Lowest energy at 3 flux quanta per cell in a rectangular lattice with plane group p2mm

A spinless charge in the infinite plane has H = (−i∇ − A)² + V, with

V = −0.1 C₁ − 0.1 C₂ − 0.1 C₃
C₁ = cos y
C₂ = cos x
C₃ = cos x cos y

The coordinates are the phases bᵢ·r of the cell's reciprocal basis, so ∇² = ∂x² + 0.75∂y², with energies in units of ħ²b₁²/2m. Reciprocal vectors G = (h, j) have integer entries, and |G|² = h² + 0.75j². Lengths are in units of 1/b₁. The field B = curl A is uniform, and B times the cell's area is 2π × 3. Bound the bottom E₀ of the spectrum.

Bounds are rounded outwards (lower ones down, upper ones up) unless marked ≈, and the factors exp(−X/2) and √(1 − exp(−X)) below are rounded up. Percentages come from the printed numbers.

The cell's area is 4π²/√0.75, so B ≈ 0.4134967, and without V the Landau levels are (2n + 1)B. Term by term, V ≥ v = −(0.1×1 + 0.1×1 + 0.1×1) = −0.3. Hence E₀ ≥ B + v ≥ 0.113. By the diamagnetic inequality, E₀ is also at least its value with no field, which plane waves put above −0.015. To mix the two, let K = (−i∇ − A)² ≥ B and write H = 0.8K + (0.2K + V). The bracket is at least the bottom of −0.2∇² + V, which plane waves put above −0.081. So E₀ ≥ 0.8B − 0.081 ≥ 0.249, better than either.

Let P project on the lowest Landau level. It turns a wave exp(iG·r) into exp(−X/2) times a unitary, with X = |G|²/2B. These are the waves of V and V²:

wave | G² | sum of coefficients' sizes ≤ | X | exp(−X/2) ≤
C₁ | 0.75 | 1 | 0.907 | 0.636
C₂ | 1 | 1 | 1.21 | 0.547
C₃ | 1.75 | 1 | 2.116 | 0.348
C₄ = cos 2y | 3 | 1 | 3.628 | 0.164
C₅ = cos 2x | 4 | 1 | 4.837 | 0.090
C₆ = cos x cos 2y | 4 | 1 | 4.837 | 0.090
C₇ = cos 2x cos y | 4.75 | 1 | 5.74 | 0.057
C₈ = cos 2x cos 2y | 7 | 1 | 8.46 | 0.015

So ‖PVP‖ ≤ 0.1×0.636 + 0.1×0.547 + 0.1×0.348 = 0.1531. Each wave leaks out of the level with amplitude √(1 − exp(−X)), so the squared coupling to higher levels is at most (0.1×0.773 + 0.1×0.838 + 0.1×0.938)² ≤ 0.0650. It's also at most ‖PV²P‖, and
V² = 0.0125 + 0.01 C₁ + 0.01 C₂ + 0.02 C₃ + 0.0075 C₄ + 0.0075 C₅ + 0.01 C₆ + 0.01 C₇ + 0.0025 C₈
makes that at most 0.0125 + 0.01×0.636 + 0.01×0.547 + 0.02×0.348 + 0.0075×0.164 + 0.0075×0.09 + 0.01×0.09 + 0.01×0.057 + 0.0025×0.015 ≤ 0.0348. The two blocks of H are at least B − 0.1531 ≥ 0.2603 and 3B + v ≥ 0.9404. The 2×2 matrix with that diagonal and squared coupling 0.0348 gives E₀ ≥ 0.212, which is no improvement. From above, the level's Gaussian state damps each wave by exp(−X). Centred at (0, 0)π, where C₁ ≈ 1.00, C₂ ≈ 1.00 and C₃ ≈ 1.00, it gives E₀ ≤ 0.332.

The unitaries for (1, 0) and (0, 1) commute up to exp(±2πi × 1/3), so they reduce to 3×3 clock and shift matrices, times phases exp(iθ₁) and exp(iθ₂). Now let P keep N levels. At each θ, Ritz's method gives an upper bound. Any E < (2N + 1)B + v is a lower one if no eigenvalue falls below it on subtracting [PV²P − (PVP)²]/[(2N + 1)B + v − E] (Schur). The best state's energy is stationary in θ, so a grid of half-spacing δ misses it by at most ½Σ|V(G)|(|h| + |j|)²δ² ≈ 0.300δ², an allowance that the lower bounds include.

N | (2N + 1)B + v | E₀ ≥ | E₀ ≤ | width/(B − E₀) | allowance for θ | time
1 | 0.94 | 0.302 | 0.327 | 25% | 0.00011 | 0.4 s
2 | 1.77 | 0.3120 | 0.3183 | 6.3% | 0.00011 | 0.5 s
4 | 3.42 | 0.31312 | 0.31335 | 0.23% | 1.3×10⁻⁵ | 0.5 s
8 | 6.73 | 0.313158 | 0.313173 | 0.015% | 1.3×10⁻⁵ | 0.8 s

So 0.313158 ≤ E₀ ≤ 0.313173, and the lattice lowers the energy by between 0.100323 and 0.100339. The lowest level's upper bound alone finds 86% of the proved 0.100323. At other fields:

flux quanta | B | E₀ | B − E₀
0 | 0 | [−0.015, −0.014] | [0.014, 0.015]
2 | 0.2757 | [0.197, 0.198] | [0.077, 0.079]
3 | 0.4134967 | [0.313158, 0.313173] | [0.100323, 0.100339]
6 | 0.82699 | [0.667, 0.668] | [0.158, 0.160]